Grand potential of free fermions on the dual bow-tie lattice at T = 1/4

The infinite dual bow-tie lattice has sites A, B and C in each cell (r₁,r₂). The bonds are A–B, A–B(1,0), A–C(0,−1), B–C, B–C(−1,0) and their translates, where a bare letter means cell 0. Spinless fermions hop with the one-particle matrix h, whose elements are −1 on every bond, with site energies −1 on A, C and 1 on B measured from the chemical potential. With Boltzmann's constant 1, bound W = −1/6 − T ln 2 − Ω, where Ω is the grand potential per site.

Bounds are rounded outwards (lower ones down, upper ones up), and the gaps between them come from the printed numbers.

Over h's eigenvalues ε, Ω = ⟨ε⟩/2 − T⟨ln 2cosh(ε/2T)⟩. So W is the mean of g(x) = (1/4) ln cosh(2√x) over the spectrum of x = h². As a sum of T ln(1 + x/ν²) over Matsubara frequencies ν, g has derivatives of alternating sign. The absolute entries of h map the site weights (4, 5, 4) to (18, 21, 18), at most 9/2 times as much, so x ≤ 81/4.

Summing the squares in a row of hᵏ gives the diagonal of h²ᵏ.
At A and C, h²: 4×1² = 4; h⁴: 4² + 2×2² + 6×1² = 30; h⁶: 3×8² + 6² + 7×2² + 10×1² = 266; h⁸: 30² + 20² + 16² + 2×13² + 4×12² + 4×4² + 4×3² + 11×2² + 4×1² = 2618.
At B, h²: 5×1² = 5; h⁴: 5² + 2×2² + 4×1² = 37; h⁶: 4×8² + 5² + 8×2² + 8×1² = 321; h⁸: 37² + 2×22² + 4×12² + 2×4² + 8×3² + 4×2² + 4×1² = 3037.

For k = 0, 1, …, the moments mₖ = ⟨xᵏ⟩ begin 1, 13/3, 97/3, 853/3, 8273/3, 85693/3, 930181/3, 10455073/3. The means of (81/4 − x)xᵏ begin 191/12, 665/12, 4445/12, 36001/12, 327341/12, 3220409/12.

A Gauss, Radau or Lobatto rule replaces the spectrum by a few weighted nodes with the same moments up to order K, fixing none, one or both ends of x's range as nodes. The others are the roots of a polynomial that is orthogonal under the weight which vanishes at those ends. The rule integrates a Hermite interpolant of g, whose remainder has one sign, so rules with a node at 0 give lower bounds and the others upper bounds.
K = 1: Lobatto gives (191/243) g(0) + (52/243) g(81/4), so W ≥ 0.444.
   Gauss gives g(13/3), so W ≤ 0.868.
K = 2: Radau gives (122/291) g(0) + (169/291) g(97/13), so W ≥ 0.692.
   Radau gives 0.9492 g(665/191) + 0.05079 g(81/4) ≈ 0.7212 + 0.1055, so W ≤ 0.827.
K = 3: Lobatto gives 0.3766 g(0) + 0.6111 g(127/19) + 0.01226 g(81/4) ≈ 0 + 0.684 + 0.025, so W ≥ 0.709.
   Gauss, from the roots of 61x² − 649x + 840, gives 0.6294 g(1.508) + 0.3706 g(9.131) ≈ 0.279 + 0.496, so W ≤ 0.775.
K = 4: Radau, from the roots of 30x² − 443x + 1337, gives (166/573) g(0) + 0.4996 g(4.229) + 0.21072 g(10.537) ≈ 0 + 0.427 + 0.305, so W ≥ 0.732.
   Radau, from the roots of 29055x² − 280019x + 298760, gives 0.5737 g(1.222) + 0.4225 g(8.416) + 0.003789 g(81/4) ≈ 0.219 + 0.540 + 0.008, so W ≤ 0.767.
K = 5: Lobatto, from the roots of 10670x² − 147085x + 405507, gives 0.27470 g(0) + 0.47225 g(3.810) + 0.25208 g(9.975) + 0.00096676 g(81/4) ≈ 0 + 0.379 + 0.354 + 0.002, so W ≥ 0.735.
   Gauss, from the roots of 581x³ − 10261x² + 43784x − 23156, gives 0.4262 g(0.6142) + 0.4340 g(5.738) + 0.1398 g(11.31) ≈ 0.098 + 0.445 + 0.211, so W ≤ 0.754.

Gaps are relative to the last row's midpoint, W ≈ 0.744, and some odd K are skipped.
K | W ≥ | W ≤ | gap/W
6 | 0.740 | 0.752 | 1.6%
7 | 0.7414 | 0.7472 | 0.78%
8 | 0.7430 | 0.7466 | 0.48%
10 | 0.7438 | 0.7451 | 0.17%
12 | 0.74407 | 0.74450 | 0.058%
14 | 0.74417 | 0.74434 | 0.023%
16 | 0.744215 | 0.744275 | 0.0081%
18 | 0.744230 | 0.744253 | 0.0031%
20 | 0.7442358 | 0.7442447 | 0.0012%
These rules and 20 exact moments took 0.1 s. The high-temperature series begins 13/6 − 97/9 + 13648/135 − 1125128/945 ≈ −1098, with growing terms. At K = 8, knowing only x ≤ 81/2 gives W ≤ 0.7470, and having no ceiling W ≤ 0.7472, which multiply the gap by 1.1 and 1.2.

The derivatives of ½√x tanh(√x/2T) and of √x alternate too. At K = 20, the first gives the energy −1.049679 ≤ ⟨H − μN⟩ ≤ −1.049600 per site, hence for the entropy s = (⟨H − μN⟩ − Ω)/T, 0.13804 ≤ s ≤ 0.13840. The second gives −1.0650 ≤ Ω ≤ −1.0572 at T = 0.